Bottom of the lowest band, from local energies, in a rectangular lattice with plane group pg

A particle in the infinite continuum has H = −∇² + V, where

V = 0.5 C₁ − 0.4 C₂ − 0.2 C₃
C₁ = cos x
C₂ = sin x sin y
C₃ = sin 2y

The coordinates are the phases bᵢ·r of the cell's reciprocal basis, so ∇² = ∂x² + 0.75∂y², with energies in units of ħ²b₁²/2m. Reciprocal vectors G = (h, j) have integer entries, and |G|² = h² + 0.75j². Bound the least energy E₀, which is measured from V's mean.

Bounds are rounded outwards (lower ones down, upper ones up). Percentages come from the printed numbers.

Term by term V ≥ −(0.5×1 + 0.4×1 + 0.2×1) = −1.1, and subdividing the cell proves V ≥ v = −0.786. To improve on E₀ ≥ −0.786, write H = (∇ + ∇S)†·(∇ + ∇S) + ε, with S real and periodic. Here ε = V + ∇²S − |∇S|² is the local energy of exp(−S). The first term is nonnegative and annihilates exp(−S), so min ε ≤ E₀ ≤ max ε (Barta).

Build S from C₁, C₂ and C₃. Each symmetrized wave C below has −∇²C = tC, so its coefficient in ∇Cᵢ·∇Cⱼ is that in CᵢCⱼ times (tᵢ + tⱼ − t)/2.

wave | t | size at most
C₁ | 1 | 1
C₂ | 1.75 | 1
C₃ | 3 | 1
C₄ = sin x cos y | 1.75 | 1
C₅ = cos 2y | 3 | 1
C₆ = cos 2x | 4 | 1
C₇ = cos x sin 2y | 4 | 1
C₈ = sin 2x sin y | 4.75 | 1
C₉ = cos 2x cos 2y | 7 | 1
C₁₀ = sin x cos 3y | 7.75 | 1
C₁₁ = cos 4y | 12 | 1

C₁² = 1/2 + (1/2) C₆, so |∇C₁|² = 1/2 − (1/2) C₆
C₁C₂ = (1/2) C₈, so ∇C₁·∇C₂ = −(1/2) C₈
C₁C₃ = C₇, so ∇C₁·∇C₃ = 0
C₂² = 1/4 − (1/4) C₅ − (1/4) C₆ + (1/4) C₉, so |∇C₂|² = 7/16 − (1/16) C₅ + (1/16) C₆ − (7/16) C₉
C₂C₃ = (1/2) C₄ − (1/2) C₁₀, so ∇C₂·∇C₃ = (3/4) C₄ + (3/4) C₁₀
C₃² = 1/2 − (1/2) C₁₁, so |∇C₃|² = 3/2 + (3/2) C₁₁

For S = s₁C₁ + s₂C₂ + s₃C₃, ε has mean −0.5 s₁² − 0.4375 s₂² − 1.5 s₃², and its terms include C₁ times 0.5 − s₁, C₂ times −0.4 − 1.75 s₂ and C₃ times −0.2 − 3 s₃.

The coefficients 0.5, −8/35 and −1/15 would make ∇²S cancel V. Tuned for a term-by-term estimate, S = 0.38 C₁ − 0.23 C₂ − 0.066 C₃ gives
ε = −0.10187775 + 0.12 C₁ + 0.0025 C₂ − 0.002 C₃ − 0.02277 C₄ + 0.00330625 C₅ + 0.06889375 C₆ − 0.0874 C₈ + 0.02314375 C₉ − 0.02277 C₁₀ − 0.006534 C₁₁.
The waves add up to at most 0.3594 in size, so E₀ ≥ −0.462.

Tuned for the true minimum, S = 0.33 C₁ − 0.18 C₂ − 0.065 C₃ gives
ε = −0.0749625 + 0.17 C₁ − 0.085 C₂ − 0.005 C₃ − 0.01755 C₄ + 0.002025 C₅ + 0.052425 C₆ − 0.0594 C₈ + 0.014175 C₉ − 0.01755 C₁₀ − 0.0063375 C₁₁.
At (π, π/2), ε ≈ −0.215, and subdivision proves −0.230 ≤ ε ≤ 0.19 everywhere.

Since min ε is concave in S, it can be maximized numerically, and then proved by subdivision. The listed waves join S in order of their terms' sizes in the last ε above. The shortfall is measured from the upper end of −0.14034 ≤ E₀ ≤ −0.14033, which Ritz's method and a Schur complement give in 434 fully symmetric functions (the ground state is positive, so it has that symmetry).

waves in S | rounded coefficients of C₁, C₂, C₃ | E₀ ≥ | relative shortfall | time
C₁, C₂ and C₃ | 0.33, −0.17, −0.066 | −0.230 | 64% | 49 ms
+ C₆, C₈ | 0.42, −0.19, −0.065 | −0.193 | 38% | 37 ms
+ C₄, C₉, C₁₀ | 0.43, −0.21, −0.065 | −0.166 | 18% | 59 ms
+ C₅, C₇, C₁₁ | 0.43, −0.21, −0.066 | −0.157 | 12% | 56 ms
+ 11 more from the previous row's ε | 0.46, −0.22, −0.067 | −0.1467 | 4.5% | 0.1 s
+ 22 more from the previous row's ε | 0.46, −0.22, −0.066 | −0.1425 | 1.5% | 0.5 s

The dual of the first row minimizes the energy over densities subject only to the uncertainty relation ⟨−∇²⟩ ≥ (1/4) ⟨C₁⟩²/⟨1/2 − (1/2) C₆⟩ and those for other mixtures of C₁, C₂ and C₃. These means are uncertified:

mean of | relaxed density | ground state
C₁ | −0.48 | −0.41
C₂ | 0.17 | 0.10
C₃ | 0.26 | 0.07
−∇² | 0.13 | 0.12

Second-order perturbation theory gives −0.5²×(1/2)/1 − 0.4²×(1/4)/1.75 − 0.2²×(1/2)/3 ≈ −0.1545, which is provably too low, by about 10% of |E₀|.